A three-state model of the dipole moment μ_z of H₂CSc⁺, bounded by hand

H₂CSc⁺ is planar (yz), with C–Sc in that order along the twofold axis z. It has C–H = 1.11 Å, C–Sc = 1.86 Å and ∠HCSc = 124°. Take the Coulomb Hamiltonian Ĥ of 8 electrons (20 more are frozen) in 8 orbitals: 7a₁² 3b₂² 8a₁² 3b₁² of Hartree–Fock (RHF) in def2-TZVP, and the lowest 4 of the 8 virtual combinations closest to the MINAO space. A is the dipole moment μ_z, Σqz over all charges q, about the centre of nuclear charge (in D).

Keep only the RHF determinant Φ and the normalized parts 3b₁² → 9a₁² of ĤΦ and 3b₂ → 4b₂ of AΦ. In that order, rounding defines a finite model. With rows separated by semicolons, the energy above Φ's, in 0.01 Eh, is
H = [0, 1, 0; 1, 24, 0; 0, 0, 43],
and A = 6.723 + 0.1B, with
B = [0, 0, 23; 0, −121, 0; 23, 0, −98].
Enclose ⟨B⟩ in the lowest eigenvector ψ of H, whose eigenvalue is E₀. Bounds are rounded outwards.

The bounds on s² and 2sΔ, and the second proof's energy U, are rounded up before they are used. Widths and the percentage come from the printed numbers.

Without its first row and column, H has Gershgorin discs that start at 24 and 43. By interlacing, its second eigenvalue is at least β = 24. The discs of B give −121 ≤ B ≤ 23. A trial vector with mean energy U and variance σ² is within an angle of ψ whose sine s obeys s² ≤ σ²/(σ² + (β − U)²). If B has mean b and variance Δ² in it, splitting ψ along and across it gives b − 2sΔ − s²(b + 121) ≤ ⟨B⟩ ≤ b + 2sΔ + s²(23 − b).

Φ itself has U = b = 0, σ² = 1² = 1 and Δ² = 23² = 529. So s² ≤ 1/(1 + 24²) ≈ 0.00174, 2sΔ ≤ 1.92, and ⟨B⟩ lies in [−2.2, 2.0].

First-order perturbation theory gives (1, −1/24, 0/43), and 20 times that rounds to v = (20, −1, 0). Then v·v = 401, Hv = (−1, −4, 0) and Bv = (0, 121, 460), so U = −16/401 ≈ −0.0399002, σ² = 17/401 − U² ≈ 0.040802, b = −121/401 ≈ −0.302 and Δ² = 226241/401 − b² ≈ 564.1. So s² ≤ 0.040802/(0.040802 + 24.04²) ≈ 7.06×10⁻⁵, 2sΔ ≤ 0.400, and ⟨B⟩ lies in [−0.72, 0.10].

Correcting each entry but the first by its residual over H_ii − U gives (20, −1 + 4/24, 0/43), and 5 times that rounds to v = (100, −4, 0). Then v·v = 10016, Hv = (−4, 4, 0) and Bv = (0, 484, 2300), so U = −416/10016 ≈ −0.04153355, σ² = 32/10016 − U² ≈ 0.0014699, b = −1936/10016 ≈ −0.193 and Δ² = 5524256/10016 − b² ≈ 551.5. So s² ≤ 0.0014699/(0.0014699 + 24.042²) ≈ 2.55×10⁻⁶, 2sΔ ≤ 0.0751, and ⟨B⟩ lies in [−0.27, −0.11].

Correcting each entry but the first by its residual over H_ii − U gives (100, −4 − 3.8/24, 0/43), and 5 times that rounds to v = (500, −21, 0). Then v·v = 250441, Hv = (−21, −4, 0) and Bv = (0, 2541, 11500), so U = −10416/250441 ≈ −0.0415906341, σ² = 457/250441 − U² ≈ 9.5000×10⁻⁵, b = −53361/250441 ≈ −0.213 and Δ² = 138706681/250441 − b² ≈ 553.8. So s² ≤ 9.5000×10⁻⁵/(9.5000×10⁻⁵ + 24.042²) ≈ 1.65×10⁻⁷, 2sΔ ≤ 0.0192, and ⟨B⟩ lies in [−0.233, −0.193].

A second proof needs no gap. If H + λB − L is positive, its mean in ψ gives λ⟨B⟩ ≥ L − E₀ ≥ L − U, with U = −0.04159 from the last v. Each L is just under the lowest eigenvalue of H + λB, found numerically, at the best of 12 round λ of each sign. For λ = 0.001 and L = −0.04182 that matrix is [0.04182, 1, 0.023; 1, 23.92082, 0; 0.023, 0, 42.94382]. Eliminating from the last row up, exactly but shown rounded, leaves [0.041808, 1; 1, 23.92082], and finally 0.041808 − 1²/23.92082 ≈ 3×10⁻⁶. All pivots are positive, so ⟨B⟩ ≥ (−0.04182 + 0.04159)/0.001 = −0.23.

For λ = −0.001 and L = −0.04141 that matrix is [0.04141, 1, −0.023; 1, 24.16241, 0; −0.023, 0, 43.13941]. Eliminating from the last row up, exactly but shown rounded, leaves [0.041398, 1; 1, 24.16241], and finally 0.041398 − 1²/24.16241 ≈ 1×10⁻⁵. All pivots are positive, so ⟨B⟩ ≤ (−0.04141 + 0.04159)/(−0.001) = −0.18.

The first proof's best interval is 1.2 times narrower than the second's. Together they put ⟨B⟩ in [−0.23, −0.193], and this model's ⟨A⟩ in [6.7, 6.7037] D. Diagonalization (uncertified) gives E₀ = −0.04159, a second eigenvalue of 24.0 against β = 24, and ⟨B⟩ = −0.209, of whose size the width is 18%. With all ¹A₁ states of these orbitals, ⟨A⟩ would be 6.66; the bounds cover neither the truncation nor the rounding.